Boundary terms in a cluster bound for the Kondo lattice model on the two-leg ladder at n = 1

Spin-½ electrons move on an infinite one-dimensional lattice with sites A and B in each cell. Each site i also has a localized spin ½, labelled i′. Each cell's bonds, with the far end's cell offset in brackets, are of two types:
  α (legs): A–A(1), B–B(1), with t = 1
  β (rungs): A–B, with t = 2
Each site has three bonds.

  H = −Σ_bonds t T_ij + Σ_sites J_K S_i·S_i′,

with T_ij = Σ_σ (c†_iσ c_jσ + h.c.) and S_i the spin at i. Here J_K = 4. There is n = 1 electron per site, and e is the ground-state energy per site.

Take the cluster A0 B0 A1, with sites numbered 1 to 3 in that order. Sites are named by position, so B1 is site B of cell 1. Which equalities between the means of equivalent operators raise its lower bound on e most, starting from equal weights?

Bounds are rounded outwards (lower ones down, upper ones up). Gaps and percentages come from the printed numbers.

Averaging a ground state over the lattice's symmetries keeps its energy and gives equivalent terms equal means. All sites are equivalent. So if a cluster operator h has the same total coefficient, for each type of term, as one cell of H, then 2e = ⟨h⟩, which is at least the lowest level λ of h over all sectors of particle number and Sᶻ. Particle–hole symmetry makes a chemical potential unnecessary. A cluster's means refer to the lowest state of h, or to a mixture if there are several. The cluster has the bonds α 13, β 12. Equal weights give
  h = −2(T_12 + T_13) + (8/3)(S_1·S_1′ + S_2·S_2′ + S_3·S_3′),
and e ≥ −4.0918. The largest sector has 56 states. Some of the means that should agree are (uncertified)
  S_1·S_1′ −0.382, S_2·S_2′ −0.551, S_3·S_3′ −0.551.

Upper bounds come from trial states. Uncorrelated sites, filled at random so as to minimize just the on-site terms, have energy −3. A Fermi sea among frozen local spins (hardly any net spin) gives e ≤ −2.3788. Matrix-product states of bond dimension 16, 40 and 100 give e ≤ −3.5056, −3.5142 and −3.5147. A gap is the distance from a lower bound to −3.5147, relative to the energy −3 + 3.5147 = 0.5147 gained over the uncorrelated sites.

If operators F and G are equivalent in the lattice, a multiple of F − G may be added to h, and the best one forces ⟨F⟩ = ⟨G⟩. We write q_i = n_i − 1. For the five types of operator whose means disagree most, among simple ones on up to three orbitals, imposing just the most violated relation gives
  S_1·S_1′ − S_2·S_2′, with mean 0.169: e ≥ −3.9590;
  q_1² − q_2², with mean 0.138: e ≥ −3.9938;
  q_2² S_1·S_1′ − q_1² S_2·S_2′, with mean 0.129: e ≥ −3.9594;
  q_3² S_1·S_1′ − q_1² S_3·S_3′, with mean 0.129: e ≥ −3.9594;
  q_1² S_1′·S_2 − q_2² S_1·S_2′, with mean 0.038: e ≥ −4.0541.
Each step below makes such trials and keeps the best, reoptimizing all coefficients. An arrow is a translation, and ~ another symmetry.
step | F | G | their sites | ⟨F⟩, ⟨G⟩ before | both after | lower bound | its rise as a share of the starting gap
1 | S_1·S_1′ | S_2·S_2′ | A0 ~ B0 | −0.382, −0.551 | −0.416 | −3.9590 | 23%
2 | S_2·S_2′ | S_3·S_3′ | B0 ~ A1 | −0.416, −0.646 | −0.519 | −3.7840 | 30%
3 | q_1² S_1′·S_3 | q_3² S_1·S_3′ | A0 A1 ~ A1 A0 | 0.027, −0.010 | 0.017 | −3.7672 | 2.9%
4 | q_1² S_1′·S_2 | q_2² S_1·S_2′ | A0 B0 ~ B0 A0 | 0.014, −0.018 | 0.001 | −3.7604 | 1.2%
5 | S_1·S_3′ | S_1′·S_3 | A0 A1 ~ A0 A1 | 0.088, 0.081 | 0.087 | −3.7584 | 0.3%
6 | S_1·S_2′ | S_1′·S_2 | A0 B0 ~ A0 B0 | 0.091, 0.084 | 0.091 | −3.7577 | 0.1%
7 | q_1² | q_2² | A0 ~ B0 | 0.224, 0.219 | 0.223 | −3.7576 | 0.02%
8 | q_1² | q_3² | A0 → A1 | 0.223, 0.219 | 0.223 | −3.7575 | 0.02%

At step 2 the largest mismatch, 0.396 between S_3′·S_23 and S_2′·S_23 (with S_ij = ½ c†_i σ c_j + h.c. (σ being the Pauli matrices)), would have gained 0.0225, against 0.1750 for the one kept. Steps 3, 4, 5, 6, 7 and 8 bring in operators that h did not contain. Rounded to three decimals, the final certificate adds to h
  4.536(S_1·S_1′ − S_2·S_2′) + 2.268(S_2·S_2′ − S_3·S_3′) + 1.691(q_1² S_1′·S_3 − q_3² S_1·S_3′) + 1.69(q_1² S_1′·S_2 − q_2² S_1·S_2′) + 0.47(S_1·S_3′ − S_1′·S_3) + 0.47(S_1·S_2′ − S_1′·S_2) + 0.065(q_1² − q_2²) + 0.065(q_1² − q_3²).
With 0, 1, 2, … electrons the lowest levels are about 0.00, −6.93, −7.515, −7.515, −7.515, −6.93, 0.00. The proved minimum gives e ≥ −7.5151/2 ≥ −3.7576. A separate certificate, not shown, has less rounded coefficients, and its own minimum over all particle numbers gives −3.7575.

Optimizing the weights of H's terms imposes 2 relations and gives −3.7840. Whole families (on any orbitals, primed or not), with X_ij = Σ_σ (c†_iσ c_jσ + h.c.)(n_i,−σ − ½), add to that:
family | more relations | lower bound | share of that gap closed
+ q_k² S_i·S_j | 9 | −3.7580 | 10%
+ S_i·S_j | 3 | −3.7672 | 6.2%
+ q_i² | 2 | −3.7696 | 5.3%
+ the families on up to two orbitals together | 6 | −3.7646 | 7.2%
+ the families on up to three orbitals together | 16 | −3.7575 | 10%
The single families' largest mismatches at the optimized weights are q_2² S_1·S_1′ 0.005 against q_1² S_2·S_2′ −0.067; S_1′·S_2 0.135 against S_1·S_2′ 0.098; q_1² 0.228 against q_2² 0.134.
The families X_ij and S_k·S_ij, with two relations in all, gain next to nothing alone and have no row. The last row took 0.2 s from a warm start, and the eight chosen relations reach 100% of its gain over their starting point.

The gap 0.2428 of the best bound splits among the terms of H by the difference of their uncertified means:
term | coefficient per site | mean in the bound | in the best trial state | part of the gap
S_i·S_i′ | 4 | −0.52650 | −0.62175 | −0.3810
T_ij on α bonds | −1 | 0.82571 | 0.29337 | 0.5323
T_ij on β bonds | −1 | 0.82571 | 0.73439 | 0.0913
These approximate parts add up to 0.2426.

Result: −3.7575 ≤ e ≤ −3.5147, a gap of 47%. The lower bound comes from the separate certificate for step 8.